Spin conditions in density-matrix bounds: CrF, (5e, 6o)

The bond length is set to 1.74 Å. H is the Coulomb Hamiltonian of 5 electrons in the 6 natural orbitals of a CASSCF/def2-SVP solution, averaged equally over ⁴A₁ and ⁶A₁, with 14 inner orbitals (8 a₁, 3 b₁, 3 b₂) kept full. This finite model is defined by its integrals in double precision, and its lower bounds say nothing about the continuum.

Orbitals (C2v labels; outer means beyond the valence shells):
1 (a₁), 2 (a₂): Cr 3dδ
3 (b₁), 4 (b₂): Cr 3dπ
5 (a₁): Cr 4sσ
6 (a₁): partly outer Cr dσ

The determinant Φ with occupations |201110⟩ and unpaired spins up lies at −1142.4637 hartree. E is H's lowest quartet eigenvalue, in millihartree (mEh) from there, and −E will be called the correlation energy. How much does each way of imposing the spin tighten the lower bound, and can the bounds order the quartet and the sextet of this H?

Energy bounds are rounded outwards (lower ones down, upper ones up). The gaps and percentages that follow come from the printed numbers, and are rounded up where marked ≤.

⟨H⟩ is linear in the one- and two-electron density matrices (the moments), so its minimum under conditions that every state obeys is a lower bound, here certified in interval arithmetic. The minimizing moments are called the optimum. With annihilators a, occupations n = a†a and their total N, ⟨B†B⟩ ≥ 0 for any linear combination B of monomials aa (D), a†a† (Q) or a†a (G). For aaa (T1) or a†aa (T2), the three-electron terms cancel in ⟨B†B + BB†⟩ ≥ 0. T2′ is ⟨B†B + CC†⟩ ≥ 0, where C is of type a†aa and B adds single annihilators to it.

Full CI (18 ⁴A₁ functions) gives a state Ψ with the leading weights |111110⟩ 0.991, |111101⟩ 0.0085 and occupations 1.000, 1.000, 1.000, 1.000, 0.991, 0.009. By symmetry Φ has no weight in it, so the correlation energy here includes a change of configuration. Ψ proves E ≤ −83.600 and is numerically exact, so a lower bound's gap to that is its own slack. The lowest doublet (²A₁, led by |111110⟩ 0.998, |111101⟩ 0.00083) is at most 5.6 and the lowest sextet (⁶A₁, led by |111110⟩ 0.992, |111101⟩ 0.0080) is at most −121.788.

With only ⟨X(N − 5)⟩ = 0, for X = 1 or a†a, every spin is admitted, so the sextet caps the bound at −121.788. ⟨X(S_z − 3/2)⟩ = 0 admits every S ≥ 3/2, so the sextet caps that bound at −121.788. ⟨S²⟩ = 15/4 on spin-averaged moments admits mixtures, such as 5/8 doublet and 3/8 sextet (5/8×3/4 + 3/8×35/4 = 15/4). Those trial states give 5/8×5.6 + 3/8×(−121.788) ≈ −42.2, which is above E, so this mixture does no harm. One can also fix ⟨S²⟩ together with any S_z of the quartet. In the top component, S_z = 3/2, which is Ψ's and has 4 ↑ and 1 ↓ electrons, ⟨S₋S₊⟩ = 15/4 − 3/2×5/2 = 0, so ⟨XS₊⟩ = 0 as well.

Lower bounds on E, with gaps over the correlation energy:
imposed | moments | DQG | DQG+T1 | DQG+T1+T2′ | seconds | ⟨S²⟩ at DQG
no spin | 120 | −121.8 (46%) | −121.8 (46%) | −121.8 (46%) | 0.09/0.1/0.3 | 8.75
S², averaged | 120 | −86.27 (3.2%) | −85.289 (2.0%) | −83.611 (0.013%) | 0.1/0.2/0.7 | 3.75
S_z = 3/2 alone | 276 | −121.8 (46%) | −121.8 (46%) | −121.8 (46%) | 0.1/0.3/1.2 | 8.75
S², S_z = 1/2 | 276 | −84.434 (1.0%) | −83.715 (0.14%) | −83.605 (0.0060%) | 0.2/0.4/1.7 | 3.75
S², S_z = 3/2, S₊ | 276 | −83.602 (≤ 0.0024%) | −83.601 (≤ 0.0012%) | −83.601 (≤ 0.0012%) | 0.4/0.4/1.7 | 3.75

The top component closes 99.9% of the averaged DQG gap. In a true quartet, the projection theorem gives that component's n↑, n↓ = n/2 ± 2/5 ⟨s·S⟩ for an orbital with occupation n and spin s. At the DQG optima (uncertified):
orbital | n↑, n↓ in Ψ | top component | averaged n | averaged ⟨s·S⟩ | implied n↑, n↓
1 | 0.949, 0.051 | 0.949, 0.051 | 0.998 | 1.041 | 0.915, 0.083
2 | 0.949, 0.051 | 0.949, 0.051 | 0.998 | 1.041 | 0.915, 0.083
3 | 0.951, 0.049 | 0.951, 0.049 | 0.996 | 1.194 | 0.976, 0.020
4 | 0.951, 0.049 | 0.951, 0.049 | 0.996 | 1.194 | 0.976, 0.020
5 | 0.198, 0.793 | 0.198, 0.793 | 0.993 | −0.691 | 0.220, 0.773
6 | 0.002, 0.006 | 0.002, 0.006 | 0.019 | −0.029 | −0.002, 0.021
No quartet has n₆↑ = −0.002.

With S_z = 3/2 alone, the DQG optimum breaks ⟨XS₊⟩ = 0 for X = a†₁↓a₁↑.
term of XS₊ | Ψ | that optimum
n₁↓ − n₁↑n₁↓ | 0.051 | 0.200
a†₁↓a†₂↑a₂↓a₁↑ | 0.051 | 0.200
a†₁↓a†₃↑a₃↓a₁↑ | 0.050 | 0.200
a†₁↓a†₄↑a₄↓a₁↑ | 0.050 | 0.200
a†₁↓a†₅↑a₅↓a₁↑ | −0.199 | 0.198
a†₁↓a†₆↑a₆↓a₁↑ | −0.003 | 0.002
sum | 0.000 | 1.000

With averaged moments, the DQG optimum violates T1, for example on orbitals 1 [Cr 3dδ], 3 [Cr 3dπ] and 5 [Cr 4sσ]. Take B₁ = a₅↑a₃↓a₃↑ and B₂ = a₃↓a₃↑a₁↑ (braces are anticommutators).
rounded mean of | averaged Ψ | DQG
{B₁†, B₁} = n₃↑n₃↓n₅↑ + (1−n₃↑)(1−n₃↓)(1−n₅↑) = 1 − n₃↑ − n₃↓ − n₅↑ + n₃↑n₃↓ + n₃↑n₅↑ + n₃↓n₅↑ | 0.000 | 0.006
{B₂†, B₂} = n₁↑n₃↑n₃↓ + (1−n₁↑)(1−n₃↑)(1−n₃↓) | 0.000 | 0.005
{B₁†, B₂} = [n₃↑n₃↓ − (1−n₃↑)(1−n₃↓)]a†₅↑a₁↑ = −(1 − n₃↑ − n₃↓)a†₅↑a₁↑ | 0.000 | 0.035
In the last column the cross term's size exceeds the Cauchy–Schwarz limit √(0.006×0.005) = 0.005. For B = B₁ − B₂, ⟨B†B + BB†⟩ = 0.006 + 0.005 − 2×0.035 = −0.059, against 0.000 in the averaged Ψ.

With averaged moments, the DQG optimum violates T2, for example on orbitals 1 [Cr 3dδ], 3 [Cr 3dπ] and 5 [Cr 4sσ]. Take B₁ = a†₁↓a₃↓a₃↑ and B₂ = a†₅↓a₃↓a₃↑.
rounded mean of | averaged Ψ | DQG
{B₁†, B₁} = (1−n₁↓)n₃↑n₃↓ + n₁↓(1−n₃↑)(1−n₃↓) = n₁↓ − n₁↓n₃↑ − n₁↓n₃↓ + n₃↑n₃↓ | 0.000 | 0.005
{B₂†, B₂} = n₃↑n₃↓(1−n₅↓) + (1−n₃↑)(1−n₃↓)n₅↓ | 0.000 | 0.003
{B₁†, B₂} = −[n₃↑n₃↓ − (1−n₃↑)(1−n₃↓)]a†₅↓a₁↓ = (1 − n₃↑ − n₃↓)a†₅↓a₁↓ | 0.000 | −0.035
In the last column the cross term's size exceeds the Cauchy–Schwarz limit √(0.005×0.003) = 0.004. For B = B₁ + B₂, ⟨B†B + BB†⟩ = 0.005 + 0.003 − 2×0.035 = −0.062, against 0.000 in the averaged Ψ.

The sextet is bounded with averaged moments and ⟨S²⟩ = 35/4. With the top component's bounds and the two trial energies, that encloses its height above the quartet.
conditions | sextet ≥ | at least | at most
DQG | −121.789 | −121.789 − (−83.600) = −38.189 | −121.788 − (−83.602) = −38.186
DQG+T1 | −121.789 | −121.789 − (−83.600) = −38.189 | −121.788 − (−83.601) = −38.187
DQG+T1+T2′ | −121.789 | −121.789 − (−83.600) = −38.189 | −121.788 − (−83.601) = −38.187
DQG proves that the sextet is the lower of the two in these orbitals, and the last rung pins the splitting to a width of 0.002, or 0.0052% of the trial energies' difference.